A Jastrow factor for the transverse-field Ising model on an infinite decorated chain of three sites per cell

Each site has a spin ½ with Pauli matrices X, Y, Z, and a string is a product of these. H is the sum of h over all shifts of the site numbers by multiples of 3. Enclose the ground-state energy per cell, e₀, for
  (a) h = −4Z₁Z₂ − Z₁Z₃ − 4Z₃Z₆ − 5X₁ − 5X₂ − 4X₃
  (b) h = Z₁Z₂ + Z₁Z₃ + Z₃Z₆ − X₁ − X₂ − X₃

Bounds are rounded outwards (lower ones down, upper ones up). Percentages come from the rounded numbers as printed.

(a) Call a bond broken if its ZZ term is positive, and let ψ be the product of a factor x for each broken bond. No off-diagonal element of H is positive, so the least value of Hψ/ψ is a lower bound (Barta). Flipping a spin multiplies ψ by x for each of its bonds that breaks, and by 1/x for each that heals. Divide the size of each ZZ coupling into shares for its first and second site. Then Hψ/ψ is a sum over sites of a field term, the coefficient of X times those factors, and a bond term, the shares of the broken bonds minus those of the others. Each site can be minimized separately. Take
bond | x | shares of its two sites
1–2 | 2/3 | 2, 2
1–3 | 7/8 | 3/4, 1/4
3–6 | 2/3 | 2, 2
Each line names a site's bonds, up to shifts, and gives its field term plus its bond term for every pattern, in binary order with 1 for broken (00, 01, 10, 11 for two bonds):
  site 1 (1–2, 1–3), x = (2/3, 7/8), shares (2, 3/4): −35/12 − 11/4, −80/21 − 5/4, −105/16 + 5/4, −60/7 + 11/4; least −163/28
  site 2 (1–2), x = (2/3), shares (2): −10/3 − 2, −15/2 + 2; least −11/2
  site 3 (3–6, 1–3, 3–6), x = (2/3, 7/8, 2/3), shares (2, 1/4, 2): −14/9 − 17/4, −7/2 − 1/4, −128/63 − 15/4, −32/7 + 1/4, −7/2 − 1/4, −63/8 + 15/4, −32/7 + 1/4, −72/7 + 17/4; least −169/28
So e₀ ≥ −163/28 − 11/2 − 169/28 = −243/14 ≥ −17.3572.

For an upper bound, take these blocks side by side (unnormalized, with Z = 1 on ↑), repeated every three sites:
  5|↑↑⟩ + 3|↑↓⟩ + 3|↓↑⟩ + 4|↓↓⟩ on sites 1 and 2, with ⟨X₁⟩ = ⟨X₂⟩ = 54/59, ⟨Z₁⟩ = 9/59, ⟨Z₁Z₂⟩ = 23/59
  4|↑⟩ + |↓⟩ on site 3, with ⟨X₃⟩ = 8/17, ⟨Z₃⟩ = 15/17
A term's mean is the product of its parts' means in the blocks. This gives ⟨h⟩ = −4·(23/59) − (9/59)·(15/17) − 4·(15/17)·(15/17) − 5·(54/59) − 5·(54/59) − 4·(8/17) ≤ −15.8430.

Hence −17.3572 ≤ e₀ ≤ −15.8430, a gap of 9.6% of the trial energy's depth below the spectrum's mean (at 0). A ring of 12 sites gives −16.081 (uncertified).

(b) Take
bond | x | shares of its two sites
1–2 | 3/5 | 1/2, 1/2
1–3 | 2/3 | 3/4, 1/4
3–6 | 3/4 | 1/2, 1/2
The site terms are
  site 1 (1–2, 1–3), x = (3/5, 2/3), shares (1/2, 3/4): −2/5 − 5/4, −9/10 + 1/4, −10/9 − 1/4, −5/2 + 5/4; least −33/20
  site 2 (1–2), x = (3/5), shares (1/2): −3/5 − 1/2, −5/3 + 1/2; least −7/6
  site 3 (3–6, 1–3, 3–6), x = (3/4, 2/3, 3/4), shares (1/2, 1/4, 1/2): −3/8 − 5/4, −2/3 − 1/4, −27/32 − 3/4, −3/2 + 1/4, −2/3 − 1/4, −32/27 + 3/4, −3/2 + 1/4, −8/3 + 5/4; least −13/8
So e₀ ≥ −33/20 − 7/6 − 13/8 = −533/120 ≥ −4.4417.

For an upper bound, take these blocks side by side, repeated every six sites:
  |↑↑⟩ + |↑↓⟩ + 4|↓↑⟩ + 2|↓↓⟩ on sites 1 and 2, with ⟨X₁⟩ = 6/11, ⟨Z₁⟩ = −9/11, ⟨X₂⟩ = 9/11, ⟨Z₁Z₂⟩ = −6/11
  2|↑↑⟩ + 4|↑↓⟩ + |↓↑⟩ + |↓↓⟩ on sites 4 and 5, with ⟨X₄⟩ = 6/11, ⟨Z₄⟩ = ⟨X₅⟩ = 9/11, ⟨Z₄Z₅⟩ = −6/11
  |↑↑⟩ + 6|↓↑⟩ + |↓↓⟩ on sites 6 and 9, with ⟨X₆⟩ = ⟨X₉⟩ = 6/19, ⟨Z₆⟩ = −18/19, ⟨Z₉⟩ = 18/19, ⟨Z₆Z₉⟩ = −17/19
The terms of h and of its shift by 3 give e₀ ≤ [−6/11 + (−9/11)·(18/19) + (18/19)·(−18/19) − 6/11 − 9/11 − 6/19 − 6/11 + (9/11)·(−18/19) − 17/19 − 6/11 − 9/11 − 6/19]/2 = −2813/722 ≤ −3.8961.

Hence −4.4417 ≤ e₀ ≤ −3.8961, a gap of 14% of the trial energy's depth below the spectrum's mean (at 0). A ring of 12 sites gives −3.933.